Barta bounds for the even (0,0) level of charges 3 and 2 in a plane at R = 0.8

An electron in ℝ² has H = −½Δ − 3/r_A − 2/r_B in atomic units, with A and B fixed 0.8 apart. With ξ = (r_A+r_B)/0.8 and η = (r_B−r_A)/0.8, the even (0,0) state is f(ξ)g(η), where f has no node and g has no node. We enclose its energy E without any integral.

Bounds are rounded outwards (lower ones down, upper ones up). Gaps come from the printed bounds.

The atomic ψ = exp(−6r_A) has Hψ/ψ = −18 − 2/r_B, which has no floor. With both cusps, exp(−6r_A − 4r_B) has Hψ/ψ = −26 − 24cos θ, where AB subtends θ at the electron, so −50 ≤ E ≤ −2.

For E = −(25/8)p², 2r_Ar_B(H−E) acts on fg as the sum of
X = −(ξ²−1)∂² − ξ∂ + p²(ξ²−1) − 4ξ and Y = −(1−η²)∂² + η∂ + p²(1−η²) − 0.8η.
X's lowest eigenvalue α and Y's lowest β grow with p and cancel at this level, so α + β ≥ 0 at some p proves E ≥ −(25/8)p². By Barta's inequality they lie within the ranges of Xf/f and Yg/g for positive trial functions.

From below, take p = 2.59, t = (ξ−1)/(ξ+1) in [0,1), and f = (ξ+1)^(0.273) e^(−2.59ξ)h(t). Then Xf/f has the term (5.18×0.773 − 4)ξ ≥ 0.00414, and the rest is −1.5506 + 0.0620t − [t(1−t)²h″ + (0.5 − 11.814t + 0.954t²)h′]/h. Put h = exp(∫v dt) with v = −0.005. That makes the rest
−1.5481 + 0.0029t + 0.0048t² − (3×10⁻⁵)t³,
which runs from −1.5481 at t = 0 to −1.5405 at 1. Adding the ξ term's 0.00414, α ≥ −1.544.
Put g = exp(∫v dη) with v = 1.538 + 1.558η − 0.738η². Then Yg/g = 6.7081 − 0.8η − 6.7081η² − (1−η²)(3.9234 + 3.3164η + 0.1573η² − 2.2996η³ + 0.5446η⁴) + η(1.538 + 1.558η − 0.738η²)
= 2.7847 − 2.5784η − 1.3839η² + 4.8780η³ − 0.3874η⁴ − 2.2996η⁵ + 0.5446η⁶,
whose turning and end values are 1.5580 at η = −1, 3.3158 at −0.34, 1.5582 at 0.73, 1.5768 at 0.91 and 1.5580 at 1. So β ≥ 1.558, α + β ≥ 0.014, and E ≥ −(25/8)(2.59)² ≥ −20.97. Here and below, coefficients are shown rounded, but each step and value uses the exact ones.

From above, take p = 2.562, and f = (ξ+1)^(0.28) e^(−2.562ξ)h(t). Then Xf/f has the term (5.124×0.78 − 4)ξ ≤ −0.00328, and the rest is −1.5747 + 0.0616t − [t(1−t)²h″ + (0.5 − 11.688t + 0.94t²)h′]/h. Put h = exp(∫v dt) with v = −0.006. That makes the rest
−1.5717 − 0.0086t + 0.0057t² − (4×10⁻⁵)t³,
whose turning and end values are −1.5717 at t = 0, −1.5749 at 0.76 and −1.5746 at 1. Adding the ξ term's −0.00328, α ≤ −1.575.
Put g = exp(∫v dη) with v = 2.192 + 0.255η − 0.076η². Then Yg/g = 6.5638 − 0.8η − 6.5638η² − (1−η²)(5.0599 + 0.9659η − 0.2682η² − 0.0388η³ + 0.0058η⁴) + η(2.192 + 0.255η − 0.076η²)
= 1.5040 + 0.4261η − 0.9808η² + 0.9287η³ − 0.2739η⁴ − 0.0388η⁵ + 0.0058η⁶,
whose turning and end values are −1.0610 at η = −1, 1.5698 at 0.45, 1.5686 at 0.68, 1.5710 at 0.98 and 1.5710 at 1. So β ≤ 1.572, α + β ≤ −0.003, and E ≤ −(25/8)(2.562)² ≤ −20.512.

At p = 2.59, α's floor −1.544 becomes −1.547 without the coefficient −0.005. At p = 2.59, β's floor 1.558 becomes 0.02 without the coefficient 1.538, 0.00 without the coefficient 1.558 and 0.35 without the coefficient −0.738. Without (ξ+1)^(0.273), Xf/f would fall like −1.41ξ and give no bound.

Tuning p and the polynomials in the two exponents, of the listed degrees in t and η, gives these bounds on E. It starts from a fit to the finite-difference results below. The slack is how far the floors lie under α and β at the true p.
degrees | lower | upper | gap/(−E) | slack under α, β | time
0, 0 | −72.3 | −8.3 | 311% | 0.003, 2 | 3 ms
0, 1 | −50.1 | −19.9 | 147% | 0.003, 2 | 20 ms
1, 2 | −22.6 | −20.5 | 10% | 1×10⁻⁵, 0.3 | 60 ms
1, 3 | −20.86 | −20.54 | 1.6% | 1×10⁻⁵, 0.04 | 60 ms
2, 4 | −20.630 | −20.557 | 0.35% | <10⁻⁶, 0.007 | 70 ms
3, 6 | −20.599 | −20.569 | 0.15% | <10⁻⁶, 0.003 | 0.1 s
4, 8 | −20.5778 | −20.5733 | 0.022% | <10⁻⁶, 0.0003 | 0.1 s

Finite differences, uncertified, give E ≈ −20.5759 and α = −β ≈ −1.571. At degree 3, the best Yg/g touches its floor at −1.00 (weight 0.01), 0.72 (weight 0.40) and 1.00 (weight 0.59), the weights being the Lagrange multipliers of the search for the highest floor. As a distribution these have ⟨η⟩ = 0.87 and ⟨η²⟩ = 0.81, against the true 0.88 and 0.81.